Is there a complete gap above band 2 of a rectangular lattice with plane group pg?

An atom in the infinite continuum has H = −∇² + V with

V = 1.5 cos x − sin x sin y + 1.5 sin 2x cos y.

The coordinates are the phases bᵢ·r of the cell's reciprocal basis, so ∇² = ∂x² + 2∂y², with energies in units of ħ²b₁²/2m. Reciprocal vectors G = (h, j) have integer entries, and |G|² = h² + 2j². Bound Δ = min E₃(k) − max E₂(k), over the whole Brillouin zone of the primitive cell.

Bounds are rounded outwards (lower ones down, upper ones up), and squared distances are rounded up. Percentages and bounds on Δ come from the printed numbers, unless marked “before rounding” or “by slope”.

Term by term V ≥ −(1.5×1 + 1×1 + 1.5×1) = −4, and subdividing the cell proves V ≥ v = −2.77. Treated as separate oscillators (uncertified), the wells give Δ ≈ 0.68.

well at (in units of π) | per primitive cell | V | curvatures κ | quanta √(2κ) | lowest level
(0.79, 0.13) | 2 | −2.76 | 3.06, 6.91 | 2.47, 3.72 | 0.34
(0.39, 3/4) | 2 | −0.83 | 0.0820, 5.42 | 0.405, 3.29 | 1.02

Symmetry and time reversal leave 1/4 of the zone, a quadrilateral with corners Γ = (0, 0), X = (1/2, 0), Y = (0, 1/2) and S = (1/2, 1/2), where |k|² ≤ 3/4. Plane waves up to a cutoff give upper bounds. On the rest H(k) ≥ d(G) = (|G| − |k|max)² − 2.77. If every d exceeds 1.3, subtracting Σ V|G⟩⟨G|V/(d − 1.3) over them (Schur) gives a lower matrix, whose levels below 1.3 are lower bounds at every k. Where a coarse search puts the edges, the two matrices give:

G² up to | waves | least d | E₂ at Γ | E₃ at (1/2, 3/10)
4 | 11 | (√6 − 0.866)² − 2.77 ≈ −0.3 | ≤ 0.364, no lower bound | ≤ 0.906, no lower bound
11 | 27 | (√12 − 0.866)² − 2.77 ≈ 4.0 | [0.278, 0.322] | [0.792, 0.815]
22 | 51 | (√24 − 0.866)² − 2.77 ≈ 13.5 | [0.31018, 0.31036] | [0.80570, 0.80622]
44 | 101 | (√48 − 0.866)² − 2.77 ≈ 34.0 | [0.310261, 0.310263] | [0.805873, 0.805874]

With 101 waves, the symmetry points and corners show that Δ ≤ 1.023 − 0.31 = 0.713:

k | levels for V = 0 | lower bands, roughly | E₂ | E₃
Γ | 0, 1 (×2) | −0.86 | [0.310, 0.311] | [1.200, 1.201]
X | 1/4 (×2), 9/4 (×6) | −0.85 | [0.227, 0.228] | [1.161, 1.162]
Y | 1/2 (×2), 3/2 (×4) | −0.41 | [−0.411, −0.410] | [1.163, 1.164]
S | 3/4 (×4) | −0.40 | [−0.403, −0.402] | [1.022, 1.023]

In between, use that H(k) − |k|² is affine in k. Cut the domain into six cells and freeze the two lowest states of each centre. Their top Ritz value is at least E₂ and convex in k, so the corners prove E₂ ≤ 0.488:

corners | top Ritz value there
Γ, (0, 1/4), (1/4, 1/4) | 0.488, 0.121, 0.135
Γ, X, (1/4, 1/4) | 0.455, 0.348, 0.225
(0, 1/4), Y, (1/4, 1/4) | 0.094, −0.351, 0.117
(1/4, 1/4), Y, S | 0.118, −0.312, −0.300
(1/4, 1/4), X, (1/2, 1/4) | 0.153, 0.387, 0.102
(1/4, 1/4), (1/2, 1/4), S | 0.109, 0.086, −0.333

For E₃, cut the domain afresh, and in each cell add to the lower matrix a large multiple of the projector on the centre's two lowest states. That has rank two, so the least eigenvalue μ is still at most E₃. For any point c, μ − |k − c|² is concave in k, so its least value at the corners bounds the whole cell. With rounded entries this gives E₃ ≥ 0.733:

corners | μ there | c | squared distance to c | least difference
Γ, Y, (1/4, 1/4) | 0.912, 1.024, 0.842 | (0.13, 0.19) | 0.090, 0.210, 0.022 | 0.814
Γ, (1/4, 0), (1/4, 1/4) | 1.153, 1.138, 0.734 | (1/4, 1/4) | 0.188, 0.125, 0 | 0.734
(1/4, 0), (3/8, 1/8), (1/4, 1/4) | 1.111, 0.935, 0.766 | (1/4, 1/4) | 0.125, 0.047, 0 | 0.766
(1/4, 0), X, (3/8, 1/8) | 1.163, 1.155, 0.911 | (3/8, 1/8) | 0.047, 0.047, 0 | 0.911
(1/4, 1/4), Y, S | 0.808, 1.090, 0.940 | (0.29, 0.29) | 0.005, 0.173, 0.133 | 0.803
(1/4, 1/4), X, S | 0.841, 0.879, 0.846 | (0.5, 0.27) | 0.064, 0.146, 0.106 | 0.733

Conversely, E₂ ≥ 0.31026199 at Γ and E₃ ≤ 0.79956963 at about (0.500, 0.266), found by the bisection below, so Δ ≤ 0.48930764. The slack is the distance to that, as a share of its size. Now bisect the worst cell repeatedly, each half keeping its parent's bound if that is better. Here the corner values and distances aren't rounded. For comparison, the last column uses only that √(E + 2.77) has slope at most 1 in k, with at least as many cells.

cells | max E₂ ≤ | min E₃ ≥ | Δ ≥ | slack | time | Δ ≥, by slope
2 + 2 | 0.815 | 0.561 | −0.254 | 152% | 35 ms | −2.915
6 + 6 | 0.488 | 0.734 | 0.246 | 50% | 0.2 s | −1.341
24 + 24 | 0.3120 | 0.7939 | 0.4819 | 1.5% | 0.7 s | −0.351
100 + 100 | 0.31026204 | 0.79956946 | 0.48930742 | 4.5×10⁻⁵% | 2.5 s | 0.172

So 0.48930742 ≤ Δ ≤ 0.48930764, and the gap is complete. Before rounding, the cutoff's uncertainty in the two levels behind the upper bound makes up 85% of this interval. Discarding the cells whose bounds rule them out puts the maximum within 0.004 of Γ and the minimum within 0.003 of (0.5, 0.266), up to symmetry, so the gap is indirect. The symmetry points and corners alone overestimate Δ by at least 1.022 − 0.311 − 0.4894 = 0.2216. The oscillator estimate is about 1.4 times the gap.

The same proof at other depths gives:

V scaled by | max E₂ | min E₃ | Δ
0.25 | [1.009, 1.010] | [0.801, 0.802] | [−0.209, −0.207]
0.5 | [0.836, 0.837] | [0.833, 0.836] | [−0.004, 0.000]
0.75 | [0.614, 0.615] | [0.838, 0.839] | [0.223, 0.225]
1 | [0.31026199, 0.31026204] | [0.79956946, 0.79956963] | [0.48930742, 0.48930764]

The gap opens between 0.25 and 0.75 times this depth.